How far apart must charges 1 and −1.5 be to hold a σ electron?

In atomic units and in the continuum, h = −∇²/2 − 1/r₁ + 1.5/r₂, with the centres fixed R apart. Bound R*, the infimum of the R at which h has a negative level with angular momentum 0 about the axis.

Bounds within the proof are rounded outwards (lower ones down, upper ones up), with P's coefficients rounded down. Gaps come from the printed bounds.

1. A positive supersolution. Put ξ = (r₁ + r₂)/R, η = (r₂ − r₁)/R, y = 1/(ξ + 1), x = (1 − η)/2 and ψ = yˢe^(βη)P(x). Then hψ/ψ is a positive multiple of GP/P − f, with
f = s(s − 1) − 2s²y − 0.5Rξ and GP = x(1 − x)(4βP′ − 4β²P − P″) + (1 − 2x)((2β − 2.5R)P − P′).
By Barta's inequality, P > 0 and GP ≥ P·sup f prove h ≥ 0 at this angular momentum. That carries over to all smaller R, since in units of R the operator R²h is linear in R, and purely kinetic at R = 0. x runs over [0, 1], where a polynomial is nonnegative if its coefficients' running sums are. Each P below has positive running sums.
At R = 1.9, s = 1.9 gives f = 2.66 − 7.22y − 0.95/y ≤ 2.66 − 2√(7.22·0.95) ≤ −2.57. With β = 1.1, P = 1 has GP + 2.57P = 0.02 + 0.26x + 4.84x², with running sums 0.02, 0.28, 5.12.
At R = 2.1, s = 1.9 gives f = 2.76 − 7.22y − 1.05/y ≤ 2.76 − 2√(7.22·1.05) ≤ −2.74. With β = 0.9, P = 1 − 0.71x has GP + 2.74P = 0.1881x + 3.1974x² − 2.3004x³, with running sums 0, 0.1881, 3.3855, 1.0851.
At R = 2.2, s = 2 gives f = 3.1 − 8y − 1.1/y ≤ 3.1 − 2√(8·1.1) ≤ −2.83. With β = 0.9, P = 1 − 0.87x + 0.01x² has GP + 2.83P = 0.0049x + 2.8761x² − 2.8492x³ + 0.0324x⁴, with running sums 0, 0.0049, 2.881, 0.0318, 0.0642.
At R = 2.3, s = 2 gives f = 3.15 − 8y − 1.15/y ≤ 3.15 − 2√(8·1.15) ≤ −2.91. With β = 1.5, P = 1 + 0.16x − 0.55x² − 0.28x³ has GP + 2.91P = 0.0056x + 0.012x² + 1.5202x³ + 1.07x⁴ − 2.52x⁵, with running sums 0, 0.0056, 0.0176, 1.5378, 2.6078, 0.0878.

2. A bound state at R = 2.6. Take e^(−0.8ξ)Y with Y = 1 + 2.1η + 2η² + 0.9η³. The volume element is (ξ² − η²)dξ dη. So for charges Z₁ and Z₂ and a decay rate w in ξ, ⟨h⟩ = 2⟨w²(ξ² − 1) + (1 − η²)Y′²/Y² − R(Z₁ + Z₂)ξ − R(Z₁ − Z₂)η⟩/(R²⟨ξ² − η²⟩), with separate averages over ξ and η. The weight e^(−1.6ξ) on ξ > 1 gives ⟨ξ⟩ = 13/8 and ⟨ξ²⟩ = 97/32. Also
Y² = 1 + 4.2η + 8.41η² + 10.2η³ + 7.78η⁴ + 3.6η⁵ + 0.81η⁶ and (1 − η²)Y′² = 4.41 + 16.8η + 22.93η² + 4.8η³ − 20.05η⁴ − 21.6η⁵ − 7.29η⁶.
The weight Y² has mean 14372/2625 on |η| < 1, and gives ⟨η⟩ = 2595/3593, ⟨η²⟩ = 2111/3593 and ⟨(1 − η²)Y′²/Y²⟩ = 4595/3593. So
⟨h⟩ ≈ 2(0.8²·2.0313 + 1.2789 + 1.3·1.625 − 6.5·0.72224)/(2.6²(3.0313 − 0.58753)), and ⟨h⟩ ≤ −0.0003. The continuum starts at 0, so there is a level.

Result: 2.3 ≤ R* ≤ 2.6. Relative to the upper bound, 2.6, the gaps are 26.9% (degree 0), 19.2% (degree 1), 15.4% (degree 2) and 11.5% (degree 3).

Second case. Bound R*, the infimum of the R at which h has a negative level with angular momentum 1 about the axis.

1. A positive supersolution. Put ξ = (r₁ + r₂)/R, η = (r₂ − r₁)/R, y = 1/(ξ + 1), x = (1 − η)/2 and ψ = ρe^(iφ)·yˢe^(βη)P(x), with ρ and φ cylindrical. Then hψ/ψ is a positive multiple of GP/P − f, with
f = s(s − 3) − 2s(s − 1)y − 0.5Rξ and GP = x(1 − x)(4βP′ − 4β²P − P″) + (1 − 2x)((4β − 2.5R)P − 2P′).
At R = 8.7, s = 4.5 gives f = 11.1 − 31.5y − 4.35/y ≤ 11.1 − 2√(31.5·4.35) ≤ −12.31. With β = 2.4, P = 1 has GP + 12.31P = 0.16 + 1.26x + 23.04x², with running sums 0.16, 1.42, 24.46.
At R = 9.4, s = 4.6 gives f = 12.06 − 33.12y − 4.7/y ≤ 12.06 − 2√(33.12·4.7) ≤ −12.89. With β = 2.2, P = 1 − 0.91x has GP + 12.89P = 0.01 + 0.0391x + 18.2316x² − 17.6176x³, with running sums 0.01, 0.0491, 18.2807, 0.6631.
At R = 9.8, s = 4.7 gives f = 12.89 − 34.78y − 4.9/y ≤ 12.89 − 2√(34.78·4.9) ≤ −13.21. With β = 2.9, P = 1 + 0.15x − 0.91x² has GP + 13.21P = 0.01 + 0.0065x + 0.2299x² + 33.2924x³ − 30.6124x⁴, with running sums 0.01, 0.0165, 0.2464, 33.5388, 2.9264.
At R = 9.9, s = 4.7 gives f = 12.94 − 34.78y − 4.95/y ≤ 12.94 − 2√(34.78·4.95) ≤ −13.30. With β = 3.3, P = 1 + 0.875x − 0.647x² − 0.882x³ has GP + 13.30P = 0.00325x + 0.00845x² + 16.08672x³ + 24.7896x⁴ − 38.41992x⁵, with running sums 0, 0.00325, 0.0117, 16.09842, 40.88802, 2.4681.

2. A bound state at R = 11. Take ρe^(iφ)·e^(−1.9ξ)Y with Y = 1 + 6η + 17η² + 14η³. The prefactor is harmonic, so it only changes the weights. The weight (ξ² − 1)e^(−3.8ξ) on ξ > 1 gives ⟨ξ⟩ = 721/456 and ⟨ξ²⟩ = 5771/2166. Also
Y² = 1 + 12η + 70η² + 232η³ + 457η⁴ + 476η⁵ + 196η⁶ and (1 − η²)Y′² = 36 + 408η + 1624η² + 2448η³ + 104η⁴ − 2856η⁵ − 1764η⁶.
The weight (1 − η²)Y² has mean 13336/315 on |η| < 1, and gives ⟨η⟩ = 1180/1667, ⟨η²⟩ = 9789/18337 and ⟨(1 − η²)Y′²/Y²⟩ = 7500/1667. So
⟨h⟩ ≈ 2(1.9²·1.6644 + 4.4991 + 5.5·1.5811 − 27.5·0.70786)/(11²(2.6644 − 0.53384)), and ⟨h⟩ ≤ −0.00203.

Result: 9.9 ≤ R* ≤ 11. Relative to the upper bound, 11, the gaps are 20.9% (degree 0), 14.5% (degree 1), 10.9% (degree 2) and 10.0% (degree 3).